Sums of squares for the gap of a qubit chain with a matrix-product ground state

On an infinite chain with the states |0⟩, |1⟩, Ω has amplitudes ⋯A(s₁)A(s₂)⋯, where
A(0) = [[1,−2], [1,1]]
A(1) = [[1,2], [2,1]]
In H = Σhᵢ, each h projects 3 adjacent sites on the kernel of their density matrix in Ω. Bound the bulk gap Δ.

All bounds are rounded outwards (lower ones down, upper ones up). The percentage width comes from the printed bounds, as does the percentage after “at least”, which is rounded down.

The entries of A(s₁)A(s₂)A(s₃) give the 3-site states that occur in Ω:
(1,1): −5|000⟩ − 9|001⟩ − 3|010⟩ − 3|011⟩ + 3|100⟩ + 3|101⟩ + 9|110⟩ + 13|111⟩
(1,2): −2|000⟩ − 6|001⟩ + 6|010⟩ − 6|011⟩ − 6|100⟩ + 6|101⟩ − 6|110⟩ + 14|111⟩
(2,1): |000⟩ + 6|010⟩ + 9|011⟩ − 3|101⟩ + 9|110⟩ + 14|111⟩
(2,2): −5|000⟩ + 3|001⟩ − 3|010⟩ + 9|011⟩ − 9|100⟩ + 3|101⟩ − 3|110⟩ + 13|111⟩
They span 4 of 8 dimensions. Products of length 2 span all 2×2 matrices and 3 sites have exactly 4 zero-energy states. So on any longer stretch those differ only by their end indices, and Ω is the infinite chain's only one. The range of h is the orthogonal complement, spanned by these vectors:
|001⟩ − |011⟩ − |100⟩ + |110⟩
3|000⟩ − |001⟩ − |010⟩ + |011⟩ + 2|101⟩
2|001⟩ + |010⟩ + |011⟩ + 3|100⟩ + 5|101⟩
3|000⟩ + 2|001⟩ − 3|010⟩ − 2|011⟩ + 2|100⟩ − 3|101⟩ − 2|110⟩ + 3|111⟩

The transfer map E(X) = ΣA(s)XA(s)ᵀ is [[2,0,0,8], [3,2,2,0], [3,2,2,0], [5,3,3,2]] on X₁₁,X₁₂,X₂₁,X₂₂. From (x + 2)x²(x − 10) = 0 its top eigenvalue is λ = 10, with left eigenvector L = [[2,1], [1,2]] and right R = [[2,1], [1,2]]. The next in modulus is −2, so the correlation length is 0.621.

One site has density matrix [[9,6], [6,41]]/50. A single mode Σₓe^(ikx)(Oₓ − ⟨O⟩)Ω is orthogonal to Ω, so Δ is at most its energy f/S, where f and S are the Fourier sums over all x of ⟨O₀†HOₓ⟩ and of the connected Cₓ = ⟨O₀†Oₓ⟩. Cₓ and S come from unrounded values. Leaving out each O that repeats a bound:
O | ⟨O⟩ | C₀, C₁, C₂ | f | k | S | Δ ≤
|0⟩⟨0| | 9/50 | 369/2500, 36/625, 9/625 | 0.272 + 0.181 cos k + 0.0414 cos 2k | 0 | 717/2500 | 1.73
|0⟩⟨1| | 3/25 | 0.806, −81/2500, 81/2500 | 1.217 + 0.3301 cos k + 0.001439 cos 2k | π | 0.9514 | 0.934
|1⟩⟨0| | 3/25 | 207/1250, −81/2500, 81/2500 | 0.2570 + 0.03624 cos k + 0.03982 cos 2k | π | 0.3114 | 0.837
Optimizing a plane wave of one tensor B that replaces the A's on 1, 2, 3, 4, 5, 6 sites (4, 8, 16, 32, 64, 128 parameters, 0.1 s) gives Δ ≤ 0.609509, 0.609505, 0.609505, 0.609505, 0.609505, 0.609505 at k = π.

A short certificate, checked exactly, is M = 0.5{h₁,h₂} + 0.5{h₂,h₃} + {h₁,h₃} + 0.1h₁ + 0.2h₂ + 0.12h₃ ≥ 0, with h² = h. The anticommutators have total weight 1 at each distance up to 2, as in H², and farther terms commute and have products ≥ 0. So the translates of M add up to at most H² − 0.58H, and Δ ≥ 0.58.

Lower bounds. Let εₘ be the least nonzero level of m consecutive terms with open ends. Terms more than 2 apart commute, so their products are ≥ 0, and ‖h‖ ≤ 1. Squaring the block and adding its translates, as Knabe did, then gives Δ ≥ (mεₘ − 2²)/(m − 2). More flexibly, a semidefinite program makes Σᵢⱼhᵢhⱼ/(m − |i − j|) − γΣhᵢ/m + Y⊗1 − 1⊗Y ≥ 0 on the block, where Y acts on the excited states of m − 1 terms, within each class of strings that they connect. Over all translates Y cancels and only distant products are missing, so H² ≥ γH and Δ ≥ γ.
m | largest matrix | εₘ ≥ | Knabe | unknowns in Y | γ | seconds
3 | 32 | 0.7016 | none | 78 | 0.609423 | 0.03
4 | 64 | 0.6707 | none | 406 | 0.609500 | 0.1
5 | 128 | 0.6533 | none | – | not run | 0.01
6 | 256 | 0.6424 | none | – | not run | 0.05
7 | 512 | 0.6351 | 0.0891 | – | not run | 0.2

What mattered at m = 4. Each version of that inequality is limited by a worst block state (uncertified), whose products at distance 0, 1, … add up to about the best γ, in units of its energy. With Y = 0 it has 15, 35, 35, 15% of its energy on successive terms, whereas Y forces equal shares.
version | products by distance | γ
Y = 0 | 1.000, −0.442, 0.005, ≈0 | 0.563
no products beyond distance 2 | 1.000, −0.396, 0.006 | 0.609493
full | 1.000, −0.396, 0.006, ≈0 | 0.609500

So 0.609500 ≤ Δ ≤ 0.609505, a width of under 0.001% of the upper bound. The level ε₇ exceeds Δ by at least 4.1%. A ring of 14 sites has gap 0.609504 (uncertified).